Three-index conditions on a few orbitals: BeCH₂, (4e, 6o)

The model geometry is Cs, with these bond lengths in Å: Be–C 1.58; each C–H 1.10. Angles: H1–C–H2 112°, H1–C–Be 119°. H is the Coulomb Hamiltonian of 4 electrons in the 6 natural orbitals of a ¹A′ CASSCF/cc-pVDZ solution, with 4 inner orbitals (3 a′, 1 a″) kept full. This finite model is defined by its integrals in double precision, and its lower bounds say nothing about the continuum.

Orbitals (Cs labels; main atomic weights; outer means beyond the valence shells):
1 (a′): σ(Be–C); C 2p 52%, C 2s 27%
2 (a′): mixed; C 2p 46%, Be 2s 34%
3 (a′): mixed; C 2p 49%, Be 2s 32%
4 (a′): σ*(Be–C); Be 2p 54%, Be 2s 14%, non-valence 19%
5 (a″): mixed; H 1s 30%, C 2p 23%, non-valence 35%
6 (a′): partly outer

The determinant Φ with occupations |220000⟩ lies at −53.4816 hartree. E is H's lowest singlet eigenvalue, in millihartree (mEh) from there, and −E will be called the correlation energy. On which orbitals must T1 and T2′ be imposed to mend the DQG lower bound?

Energy bounds are rounded outwards (lower ones down, upper ones up). The gaps and percentages that follow come from the printed numbers.

⟨H⟩ is linear in the one- and two-electron density matrices (the moments), so its minimum under conditions that every state obeys is a lower bound, here certified in interval arithmetic. The minimizing moments are called the optimum. With annihilators a, occupations n = a†a and their total N, ⟨B†B⟩ ≥ 0 for any linear combination B of monomials aa (D), a†a† (Q) or a†a (G). For aaa (T1) or a†aa (T2), the three-electron terms cancel in ⟨B†B + BB†⟩ ≥ 0. T2′ is ⟨B†B + CC†⟩ ≥ 0, where C is of type a†aa and B adds single annihilators to it. The moments are spin-invariant, and obey the sum rules ⟨X(N − 4)⟩ = ⟨XS_z⟩ = 0 for X = 1 or a†a.

Full CI (65 ¹A′ functions) gives a state Ψ with the leading weights |220000⟩ 0.650, |202000⟩ 0.335, |020200⟩ 0.0024, |020020⟩ 0.0021, |111001⟩ 0.0015, |110101⟩ 0.0014 and occupations 1.978, 1.316, 0.681, 0.013, 0.006, 0.006. Ψ proves E ≤ −111.7758 and is numerically exact, so a lower bound's gap to that is its own slack. DQG gives E ≥ −114.37 in 0.05 s, a gap of 2.5942 mEh, or 2.3% of the correlation energy.

Restricted to k orbitals, T1 and T2′ are matrices with one row for each operator, or k(2k² − k + 1) spin-adapted rows. The DQG optimum, with (uncertified) occupations 1.976, 1.323, 0.671, 0.015, 0.007, 0.008, violates them by over 10⁻⁵ on 3 of the 15 pairs, 19 of the 20 triples and 15 of the 15 quadruples of orbitals. An eigenvalue is the least value of a condition's mean square over B with coefficients of norm 1. Each line below adds the conditions on one of the most violated sets to DQG, or on all sets of a size at once, as separate matrices.
orbitals | rows | lowest eigenvalue | E ≥ | DQG gap closed
{5,6} | 14 | −0.00017 | −114.36 | 0.4%
{2,5} | 14 | −0.00005 | −114.36 | 0.4%
{1,2,3} | 48 | −0.0020 | −114.35 | 0.8%
{1,3,6} | 48 | −0.0012 | −114.33 | 1.5%
{1,3,4} | 48 | −0.00095 | −114.33 | 1.5%
{1,2,3,6} | 116 | −0.0035 | −114.00 | 14%
{1,2,3,4} | 116 | −0.0034 | −113.92 | 17%
{1,3,4,6} | 116 | −0.0027 | −113.98 | 15%
{1,2,3,5} | 116 | −0.0022 | −114.25 | 4.6%
all pairs | 210 | – | −114.36 | 0.4%
all triples | 960 | – | −114.18 | 7.3%
all quadruples | 1740 | – | −113.376 | 38%

Now grow the best of those quadruples, 1 [σ(Be–C)], 2, 3 [mixed] and 4 [σ*(Be–C)], by adding each time the orbital that exposes the lowest eigenvalue. The DQG optimum violates T2′ on the set. Take B₁ = a†₂↓a₃↑a₂↑, B₂ = a†₃↓a₃↑a₁↑ and B₃ = a†₂↓a₂↑a₁↑ (braces are anticommutators).
rounded mean of | Ψ | DQG
{B₁†, B₁} = n₂↑(1−n₂↓)n₃↑ + (1−n₂↑)n₂↓(1−n₃↑) = n₂↓ − n₂↑n₂↓ + n₂↑n₃↑ − n₂↓n₃↑ | 0.00224 | 0.00183
{B₂†, B₂} = n₁↑n₃↑(1−n₃↓) + (1−n₁↑)(1−n₃↑)n₃↓ | 0.00133 | 0.00144
{B₃†, B₃} = n₁↑n₂↑(1−n₂↓) + (1−n₁↑)(1−n₂↑)n₂↓ | 0.00101 | 0.00140
{B₁†, B₂} = −[n₃↑ + (1−n₃↑)]a†₂↑a†₃↓a₂↓a₁↑ = −a†₂↑a†₃↓a₂↓a₁↑ | −0.00021 | −0.00169
{B₁†, B₃} = −[n₂↑(1−n₂↓) − (1−n₂↑)n₂↓]a†₃↑a₁↑ = −(n₂↑ − n₂↓)a†₃↑a₁↑ | 0.00021 | 0.00169
{B₂†, B₃} = [n₁↑ + (1−n₁↑)]a†₂↓a†₃↑a₃↓a₂↑ = a†₂↓a†₃↑a₃↓a₂↑ | 0.00001 | −0.00069
For B = 2B₁ + B₂ − B₃, the last column gives ⟨B†B + BB†⟩ = 4×0.00183 + 0.00144 + 0.00140 − 4×0.00169 − 4×0.00169 + 2×0.00069 = −0.00198, against 0.00960 in Ψ. With 116 rows on {1,2,3,4} (0.1 s), E ≥ −113.92: 17% of the DQG gap is closed.

Adding orbital 5 or 6 would expose an eigenvalue of −0.0011 or −0.0040, so 6 [partly outer] is next. The previous optimum violates T2′ on the enlarged set. Take B₁ = a†₁↓a₆↑a₄↑, B₂ = a†₂↓a₆↑a₄↑ and B₃ = a†₄↓a₆↑a₁↑.
rounded mean of | Ψ | optimum
{B₁†, B₁} = (1−n₁↓)n₄↑n₆↑ + n₁↓(1−n₄↑)(1−n₆↑) = n₁↓ − n₁↓n₄↑ − n₁↓n₆↑ + n₄↑n₆↑ | 0.98632 | 0.98643
{B₂†, B₂} = (1−n₂↓)n₄↑n₆↑ + n₂↓(1−n₄↑)(1−n₆↑) | 0.65330 | 0.65498
{B₃†, B₃} = n₁↑(1−n₄↓)n₆↑ + (1−n₁↑)n₄↓(1−n₆↑) | 0.00505 | 0.00411
{B₁†, B₂} = −[n₄↑n₆↑ − (1−n₄↑)(1−n₆↑)]a†₂↓a₁↓ = (1 − n₄↑ − n₆↑)a†₂↓a₁↓ | −0.00086 | −0.00052
{B₁†, B₃} = −[n₆↑ + (1−n₆↑)]a†₄↑a†₄↓a₁↓a₁↑ = −a†₄↑a†₄↓a₁↓a₁↑ | 0.06156 | 0.06186
{B₂†, B₃} = −[n₆↑ + (1−n₆↑)]a†₄↑a†₄↓a₂↓a₁↑ = −a†₄↑a†₄↓a₂↓a₁↑ | −0.01369 | −0.01608
For B = 2B₁ − B₂ − 31B₃, the last column gives ⟨B†B + BB†⟩ = 4×0.98643 + 0.65498 + 961×0.00411 + 4×0.00052 − 124×0.06186 − 62×0.01608 = −0.11511, against 0.97285 in Ψ. With 230 rows on {1,2,3,4,6} (0.3 s), E ≥ −111.9652: 93% of the DQG gap is closed.

Orbital 5 [mixed] comes last. With 402 rows on {1,2,3,4,5,6} (0.5 s), E ≥ −111.8286: 98% of the DQG gap is closed, and 0.0528 mEh (0.047% of the correlation energy) is left.

Leaving one orbital out loses part of the full gain, from DQG to T1 and T2′ on all orbitals:
orbital | occupation in Ψ | E ≥ | share of the full gain lost
1 [σ(Be–C)] | 1.978 | −113.92 | 82%
2 [mixed] | 1.316 | −113.81 | 78%
3 [mixed] | 0.681 | −113.79 | 77%
4 [σ*(Be–C)] | 0.013 | −113.86 | 80%
5 [mixed] | 0.006 | −111.9652 | 5.4%
6 [partly outer] | 0.006 | −113.724 | 75%

So 5 of the 6 orbitals, with 57% of the rows, bring 95% of what all 6 gain.